A wire with three sharp bends

A hard-walled strip of width 1 has mitred corners. Its centre line comes from infinity, turns 75° left at A, runs 1, turns 45° right at B, runs 3, turns 60° right at C, and goes on for ever. Bound the eigenvalues λₙ of −∇² below the continuum's edge π².

Bounds are rounded outwards (lower ones down, upper ones up). Gaps and binding energies come from the printed numbers.

Let the two leads start 1/4 beyond the first and last inner corners. Cut each lead off. A hard wall at the cut raises the levels. A Robin wall with the coefficient κ = √(t − ε), where t is that lead's threshold, can only lower any level that lies below the energy ε. With ε at the edge, finite elements (Lehmann–Goerisch from below, Ritz from above) bracket the count:

lead kept, in widths | Robin levels ≥ | hard levels ≤ | count | time
0 | 9.063, 9.544, 11.09 | 9.995 | 0 to 2 | 0.5 s
1/2 | 9.242, 9.636, 10.84 | 9.677, 10.35 | 1 to 2 | 0.2 s
3/2 | 9.359, 9.708, 10.45 | 9.461, 9.944 | 1 to 2 | 0.2 s

Putting ε at each level gives the lower bounds below, and trial tails that decay at the rate κ give the upper ones. Binding is the edge minus the upper bound.

n | κ | lower | upper | binding/edge | gap/binding
1 | 0.6822 | 9.40352 | 9.40388 | 4.72% | 0.077%
2 | 0.313 | 9.77124 | 9.77152 | 0.99% | 0.29%

So exactly two levels lie below the edge, and the hard walls miss one. By the same method, a lone bend has its lowest level in [9.8208, 9.8210] at 45°, [9.7195, 9.7199] at 60° and [9.5159, 9.5166] at 75°. So by the upper bounds λ₁ binds 1.32 times as strongly as the sharpest bend alone. The table gives the trial probabilities (uncertified).

n | AB | BC | both ends
1 | 34.2% | 23.7% | 42.1%
2 | 2.0% | 30.3% | 67.7%